Deep tunnelling of CD₃ in dichloro(methyl)silane

The CD₃ group of dichloro(methyl)silane (SMILES C[SiH](Cl)Cl) turns about its C–Si bond. In cm⁻¹, on 2π-periodic functions,

H = −2.69 d²/dφ² + V, V = 627(1 − cos 3φ)/2 + 2(1 − cos 6φ)/2.

V was fitted to MP2/def2-TZVP energies along a relaxed scan, and F = 2.69 comes from the reduced moment of inertia; the rounded numbers define H.

The ground state, of energy E₀, has period 2π/3. The lowest level whose state gains a phase exp(2πi/3) over that angle lies higher by δ. Bound δ without subtracting two energies. All claims are about this model, not about experiment.

Bounds on E₀, δ and the integrals M and R are rounded outwards (lower ones down, upper ones up), but the tabulated q± and ψ± to the nearest. Ratios, percentages and bounds on δ come from the printed numbers.

Put θ = 3φ, let ψ be the ground state, and write M = ∫ψ² dθ and R = ∫ψ⁻² dθ over one period. Write the other state as fψ, with f(θ + 2π) = exp(2πi/3)f(θ). Then δ = min 24.21∫ψ²|f′|²/∫ψ²|f|². Over any period f changes by √3|f|, so by Cauchy–Schwarz 3|f|² ≤ R∫ψ²|f′|², and δ ≥ 72.63/(MR). Since 4·2 < 627, V rises all the way from θ = 0 to π, and ψ falls. Now try f = 1 + (exp(2πi/3) − 1)t, with t(θ) = R⁻¹∫₀^θ ψ⁻². It has |f|² = 1 − 3t(1 − t), and ψ²t ≤ θ/R up to π, so ∫ψ²|f|² ≥ M − 3π²/R and δ ≤ 72.63/(MR − 3π²).

A rough E₀ is enough. With c = cos θ, exp(2.43c) has local energy 172.5424 − 254.6697c + 140.9576c² ≥ 57.5, which is Barta's lower bound. The state cos^10(θ/2) has ⟨c⟩ = 10/11 and energy 24.21·10²/76 + 627/22 + 2·21/(11·12) ≈ 31.86 + 28.50 + 0.32. So 57.5 ≤ E₀ ≤ 60.7.

Start at the barrier top with ψ = 1, ψ′ = 0, and follow ψ″ = qψ, q = (V − E₀)/24.21, into the well. By Sturm's comparison a larger q makes ψ larger. On 4 steps of 45°, use q₊ = (max V − 57.5)/24.21 or q₋ = (min V − 60.7)/24.21, with values of ψ± at each step's end:

θ | V | q₋ | q₊ | ψ₋ | ψ₊
180° to 135° | 627.0 to 536.2 | 19.64 | 23.52 | 16.3 | 22.6
135° to 90° | 536.2 to 315.5 | 10.52 | 19.77 | 245 | 775
90° to 45° | 315.5 to 92.8 | 1.327 | 10.66 | 1070 | 11900
45° to 0° | 92.8 to 0.0 | −2.507 | 1.459 | held | 52900

The first entries are cosh(4.432π/4) and cosh(4.850π/4). ψ₋ is held constant from the step on which it would turn down, since the true ψ keeps rising. Integrating exactly, M ≤ 2∫ψ₊² ≤ 1.69×10⁹ and R ≤ 2∫ψ₋⁻² ≤ 0.452, which already proves δ ≥ 9.50×10⁻⁸ cm⁻¹. The table refines the steps, and its starred rows use 60.386 ≤ E₀ ≤ 60.388, from 11 plane waves and a Schur complement.

steps | M | R | δ | upper/lower | time
4 | [2490000, 1.69×10⁹] | [0.412, 0.452] | [9.50×10⁻⁸, 7.08×10⁻⁵] | 750 | <1 ms
20 | [5.14×10⁷, 2.01×10⁸] | [0.4129, 0.4164] | [8.67×10⁻⁷, 3.43×10⁻⁶] | 4.0 | 2 ms
100 | [8.57×10⁷, 1.24×10⁸] | [0.4134, 0.4150] | [1.41×10⁻⁶, 2.06×10⁻⁶] | 1.46 | 7 ms
500 | [9.47×10⁷, 1.12×10⁸] | [0.4135, 0.4148] | [1.56×10⁻⁶, 1.86×10⁻⁶] | 1.19 | 30 ms
2500 | [9.66×10⁷, 1.10×10⁸] | [0.4135, 0.4148] | [1.59×10⁻⁶, 1.82×10⁻⁶] | 1.14 | 200 ms
2500* | [9.775×10⁷, 9.875×10⁷] | [0.414637, 0.414654] | [1.773×10⁻⁶, 1.792×10⁻⁶] | 1.011 | 200 ms
20000* | [9.818×10⁷, 9.832×10⁷] | [0.4146440, 0.4146468] | [1.7815×10⁻⁶, 1.7841×10⁻⁶] | 1.0015 | 1.3 s

At 2500 steps the rough E₀ accounts for 92% of ln(upper/lower). In the end E₀ is known to 0.002 cm⁻¹ and δ to 2.6×10⁻⁹, or 0.15% of itself; subtraction would need both levels to 11 digits (uncertified, it gives 1.7829×10⁻⁶). Half a tunnelling period of the CD₃ group in dichloro(methyl)silane is about 9.4×10⁻⁶ s. Mathieu's deep-well formula 145.26·√(2/π)·s^(3/4)·exp(−4√s), with s = 627/24.21 ≈ 25.8984 and the term 2(1 − cos 6φ)/2 ignored, gives 1.92×10⁻⁶, or 1.08 times the lower bound.

Gaps and ratios use the printed bounds unless stated. Intermediate decimals and uncertified values are each rounded from full precision. The final bounds are the row with 20000 steps, and the worked staircase is the first row.